The lowest band of a two-dimensional electron in a stepped magnetic field

H = −∂²/∂x² + (−i∂/∂y − A(x))² + V(x) acts in the continuum plane. The field B = A′ is 2 for x < 0, 0.5 for 0 < x < 0.5 and 1 for x > 0.5, and A(0) = 0. V is −0.5 for 0 < x < 0.5, and otherwise 0. Enclose E, the bottom of the spectrum.

Bounds are rounded outwards (lower ones down, upper ones up), and the least values of G and the parabolas' minima are rounded down. Gaps come from the printed numbers.

Here A = 2x, ½x and x − 0.25 in turn. For ψ = e^(iky)f(x), the potential for f is (A − k)² + V, with lowest level E(k). The commutator of the two velocities gives H ≥ B + V ≥ 0. Keeping some kinetic energy, H ≥ −0.2775∂²/∂x² + 0.85B + V, a potential with steps 1.7, −0.075 and 0.85 whose spectrum starts above 0.834.

From above, take f = 3 + 2x − x² on −1 < x < 3, and 0 elsewhere.
x | ∫f² | ∫f′² | ∫Af² | ∫A²f²
−1 to 0 | 53/15 | 28/3 | −29/15 | 172/105
0 to 0.5 | 2813/480 | 7/6 | 3017/3840 | 7267/53760
0.5 to 3 | 2375/96 | 65/6 | 875/32 | 402875/10752
The best k is ⟨A⟩ ≈ 0.76746, with energy 0.6250 + 1.1497 − 0.5890 − 0.0858 (the last from V), so E ≤ 1.100.

At k = 0.6, for any continuous F, expanding ∫(f′ + Ff)² ≥ 0 bounds E(k) by the least of G = F′ − F² + (A − 0.6)² + V.
x | F | G | least
below −0.5 | −0.96 + 1.8x | 1.2384 + 1.056x + 0.76x² | 0.871
−0.5 to −0.25 | −1 + 1.72x | 1.08 + 1.04x + 1.0416x² | 0.820
−0.25 to 0 | −1.01 + 1.68x | 1.0199 + 0.9936x + 1.1776x² | 0.845
0 to 0.25 | −1.01 + 2x | 0.8399 + 3.44x − 3.75x² | 0.839
0.25 to 0.5 | −0.85 + 1.36x | 0.4975 + 1.712x − 1.5996x² | 0.825
0.5 to 0.75 | −0.59 + 0.84x | 1.2144 − 0.7088x + 0.2944x² | 0.848
0.75 to 1 | −0.62 + 0.88x | 1.2181 − 0.6088x + 0.2256x² | 0.834
1 to 1.25 | −0.66 + 0.92x | 1.2069 − 0.4856x + 0.1536x² | 0.839
1.25 to 1.5 | −0.66 + 0.92x | 1.2069 − 0.4856x + 0.1536x² | 0.824
1.5 to 1.75 | −0.66 + 0.92x | 1.2069 − 0.4856x + 0.1536x² | 0.823
1.75 to 2 | −0.66 + 0.92x | 1.2069 − 0.4856x + 0.1536x² | 0.827
above 2 | −0.62 + 0.9x | 1.2381 − 0.584x + 0.19x² | 0.830
So E(0.6) ≥ 0.820, against an uncertified estimate of 0.904. That is weaker than the commutator bound.

Outside −4 ≤ k ≤ 4.25, |A − k| ≥ 4 for 0 ≤ x ≤ 0.5. Any zero of A − k then has 2.5 magnetic lengths of uniform field on each side. Cut out with Neumann ends, that oscillator starts above 0.98|B|, and the potential is higher everywhere else, so E(k) ≥ 0.98. In between, E(k) − k² is a minimum of functions linear in k, so it's concave and lies above its chords. Fine step potentials bound E(k) at each node:
k | E(k) ≥ | parabola below E back to the last node (rounded) | its minimum
−4 | 1.999 | – | –
−2 | 1.940 | k² + 5.9705k + 9.8810 | 0.969 at −2.99
−0.8 | 1.443 | k² + 2.3858k + 2.7117 | 1.288 at −1.19
0 | 1.009 | k² + 0.2575k + 1.0090 | 0.992 at −0.13
0.4 | 0.916 | k² − 0.6325k + 1.0090 | 0.908 at 0.32
0.5 | 0.907 | k² − 0.9900k + 1.1520 | 0.906 at 0.50
0.7 | 0.904 | k² − 1.2150k + 1.2645 | 0.895 at 0.61
1 | 0.924 | k² − 1.6333k + 1.5573 | 0.890 at 0.82
1.2 | 0.944 | k² − 2.1000k + 2.0240 | 0.921 at 1.05
1.5 | 0.971 | k² − 2.6100k + 2.6360 | 0.932 at 1.31
2 | 0.994 | k² − 3.4540k + 3.9020 | 0.919 at 1.73
2.5 | 0.999 | k² − 4.4900k + 5.9740 | 0.933 at 2.25
3.1 | 0.999 | k² − 5.6000k + 8.7490 | 0.909 at 2.80
3.7 | 0.999 | k² − 6.8000k + 12.4690 | 0.909 at 3.40
4.25 | 0.999 | k² − 7.9500k + 16.7240 | 0.923 at 3.98
The weakest stretch, 0.7 to 1, gives E ≥ 0.890.

Finite elements at k = 0.632 give E ≤ 0.90389. Adding nodes where the bound is weakest, with each E(k) bounded to five places:
nodes | weakest k | lower | gap/max abs(B) | seconds
2 | 0.19 | −16 | 8.5 | 0.8
4 | −1.88 | −2.6 | 1.8 | 1
7 | −0.77 | 0.42 | 0.24 | 2
11 | 0.54 | 0.71 | 0.097 | 3
16 | 0.61 | 0.8961 | 0.0039 | 5
22 | 0.64 | 0.90374 | 7.5e-5 | 6
23 | 0.62 | 0.90375 | 7.0e-5 | 7
With 23 nodes, the parabolas stay above the unrounded upper bound outside [0.57, 0.67], so any minimizing k lies there.

At k = 0.632, ⟨x⟩ ≈ 0.86, ⟨(A − k)²⟩ ≈ 0.444 and E″ ≈ 0.41, and the regions hold 0.0969, 0.2130 and 0.6901 of the state (uncertified). The band dips at least 0.096 below the bulk Landau level 1.